Interstitial ordering on the stretched diamond lattice, with V₁, V₂ and W

The infinite stretched diamond lattice has sites (0,0,0), (1,1,1), repeated with periods (2,2,0), (2,−2,0) and (2,0,2), with metric R² = x² + y² + 3z². Each site has an occupation n = 0 or 1, and H = Σ V nᵢnⱼ + Σ W nᵢnⱼnₖ, counting each pair once, with couplings labelled by symmetry class. The particles model guest atoms in the octahedral holes of an anatase framework, ignoring any lower symmetry of the host. W acts on every image of the triangle (0,0,0), (1,1,1), (2,0,2) (4 per site).

class | R² | example | pairs per site
1 | 5 | (0,0,0) to (1,1,1) | 2
2 | 8 | (0,0,0) to (2,2,0) | 2

Bound the least energy per site E₀ at each filling θ from 0 to 1, for (V₁, V₂, W) = (8, 4, −1), (6, 6, 1) and (−6, 5, 2).

With spatial averages θ = ⟨n⟩, P = ⟨nᵢnⱼ⟩ and T = ⟨nᵢnⱼnₖ⟩, the energy per site is E = 2V₁P₁ + 2V₂P₂ + 4WT. An inequality that holds in every state of a small cluster can be averaged over all the cluster's symmetry images. That makes it a linear constraint on these moments in any configuration, periodic or not. Below, a, b, c, … are the values on a cluster's sites, in order, and brackets give the classes of their pairs. Coexisting domains of two structures attain the chord between their points (θ, E). Kanamori's method proves a chord to be E₀ by writing E minus the chord as a sum of nonnegative terms.

For (8, 4, −1), E = 16P₁ + 8P₂ − 4T. A search of periodic cells suggests these structures, with moments (θ, P₁, P₂, T):
I: the empty lattice; (0, 0, 0, 0); E = 0
II: particles only where y ≡ 0 mod 3 (6-site cell); (1/3, 0, 0, 0); E = 0
III: particles only where y ≡ 0, 1 mod 4 (4-site cell); (1/2, 1/4, 0, 1/8); E = 7/2
IV: vacancies only where y ≡ 0 mod 3 (6-site cell); (2/3, 1/3, 1/3, 1/6); E = 22/3
V: the full lattice; (1, 1, 1, 1); E = 20

On the triangle a (0,0,0), b (1,1,1), c (2,0,2) [ab, bc in class 1; abc in T], ⟨ab(1−c) + bc(1−a)⟩ = 2P₁ − 2T, so L₁ = P₁ − T ≥ 0.
Chord I–II is exact, as E = 4L₁ + 12P₁ + 8P₂ ≥ 0.
On the triangle a (0,0,0), b (2,2,0), c (1,1,1) [ac, bc in class 1; ab in 2], the integer N = a+b+c has ⟨N⟩ = 3θ and ⟨N²⟩ = 3θ + 4P₁ + 2P₂, so (N−1)(N−2) ≥ 0 gives L₂ = 1 − 3θ + 2P₁ + P₂ ≥ 0.
On the tetrahedron a (0,0,0), b (2,2,0), c (1,1,1), d (2,0,2) [ac, bc, cd in 1; ab in 2; acd, bcd in T], L₃ = ⟨abc(1−d) + d(1−a)(1−b) + (1−a)(1−b)(1−c)(1−d)⟩ = 1 − 3θ + 3P₁ + P₂ − 2T ≥ 0.
Chord II–III is exact, as E − (21θ − 7) = 5L₂ + 2L₃ + P₂ ≥ 0.
On (0,0,0), (2,2,0) [in class 2], L₄ = ⟨(1−a)(1−b)⟩ = 1 − 2θ + P₂ ≥ 0.
Chord III–IV is exact, as E − (23θ − 8) = 5L₂ + 2L₃ + L₄ ≥ 0.
On (0,0,0), (1,1,1) [in class 1], L₅ = ⟨(1−a)(1−b)⟩ = 1 − 2θ + P₁ ≥ 0.
Chord IV–V is exact, as E − (38θ − 18) = 2L₃ + 6L₄ + 10L₅ ≥ 0.

So at chemical potential μ the ground state has θ = 1/3 for 0 < μ < 21, θ = 1/2 for 21 < μ < 23 and θ = 2/3 for 23 < μ < 38. A linear program at fixed θ also bounds E₀, starting from the range that the one-site moment leaves each term alone (Fréchet's inequalities). The table gives its bound at the θ of II, III and IV as larger clusters are admitted, and the worst gap there, relative to the 68/27 by which II beats a random arrangement with the same θ, which has E = 68/27.

θ | 1/3 | 1/2 | 2/3 | gap
each term alone (Fréchet) | −4/3 | −2 | 16/3 | 218%
plus L on ≤ 3 sites | 0 | 3 | 20/3 | 26%
plus L on ≤ 4 sites | 0 | 7/2 | 22/3 | 0

For (6, 6, 1), E = 12P₁ + 12P₂ + 4T. The candidates are:
I: θ = 0, E = 0
II: θ = 1/3, E = 0
VI: particles only where 2x + z ≡ 0, 2 mod 5 (10-site cell); (2/5, 1/10, 0, 0); E = 6/5
III: θ = 1/2, E = 7/2
IV: θ = 2/3, E = 26/3
VII: vacancies only where 2x − y ≡ 0 mod 5 (10-site cell); (4/5, 3/5, 3/5, 2/5); E = 16
V: θ = 1, E = 28

Chord I–II is exact, as E = 12P₁ + 12P₂ + 4T ≥ 0.
Chord II–VI is exact, as E − (18θ − 6) = 6L₂ + 6P₂ + 4T ≥ 0.
On a (0,0,0), b (2,2,0), c (1,1,1), d (2,0,2), e (0,2,2), add these lines, whose means follow the arrows:
  c → θ
  −(ac + bc + cd + ce) → −4P₁
  ab + de → 2P₂
  acd + ace + bcd + bce → 4T
Over 2⁵ states the least sum is 0, so L₆ = θ − 4P₁ + 2P₂ + 4T ≥ 0.
Chord VI–III is exact, as E − (23θ − 8) = 8L₂ + L₆ + 2P₂ ≥ 0.
On the sites of L₆, add:
  c − (a + b + d + e) → −3θ
  −(ac + bc + cd + ce) → −4P₁
  ab + de → 2P₂
  acd + ace + bcd + bce → 4T
Over 2⁵ states the least sum is −2, so L₇ = 2 − 3θ − 4P₁ + 2P₂ + 4T ≥ 0.
Chord III–IV is exact, as E − (31θ − 12) = 8L₂ + 2L₄ + L₇ ≥ 0.
Chord IV–VII is exact, as E − (55θ − 28) = 10L₄ + 16L₅ + L₇ ≥ 0.
On the sites of L₁, L₈ = ⟨b(1−a)(1−c)⟩ = θ − 2P₁ + T ≥ 0.
Chord VII–V is exact, as E − (60θ − 32) = 12L₄ + 20L₅ + 4L₈ ≥ 0.
So θ = 1/3 for 0 < μ < 18, θ = 2/5 for 18 < μ < 23, θ = 1/2 for 23 < μ < 31, θ = 2/3 for 31 < μ < 55 and θ = 4/5 for 55 < μ < 60. At θ = 2/3 the linear program's bound, with Fréchet's inequalities always kept, drops from 26/3 to 8 without L₇. No other single L matters there.

For (−6, 5, 2), E = −12P₁ + 10P₂ + 8T. The candidates are:
I: θ = 0, E = 0
III: θ = 1/2, E = −2
VIII: vacancies only where x − z ≡ 0 mod 3 (6-site cell); (2/3, 1/2, 1/3, 1/3); E = 0
VII: θ = 4/5, E = 2
V: θ = 1, E = 6

On the sites of L₂, (a+b−c)(a+b−c−1) ≥ 0 gives L₉ = θ − 2P₁ + P₂ ≥ 0.
Chord I–III is exact, as E + 4θ = 2L₆ + 2L₉ + 4P₂ ≥ 0.
Chord III–VIII is exact, as E − (12θ − 8) = 4L₄ + 2L₇ + 2L₉ ≥ 0.
Chord VIII–VII is exact, as E − (15θ − 10) = 8L₄ + L₇ + 4L₈ ≥ 0.
Chord VII–V is exact, as E − (20θ − 14) = 10L₄ + 4L₅ + 8L₈ ≥ 0.
So θ = 1/2 for −4 < μ < 12, θ = 2/3 for 12 < μ < 15 and θ = 4/5 for 15 < μ < 20. At θ = 1/2 the linear program's bound drops from −2 to −5/2 without L₉. No other single L matters there.

The searches whose results were kept took 0.6 s.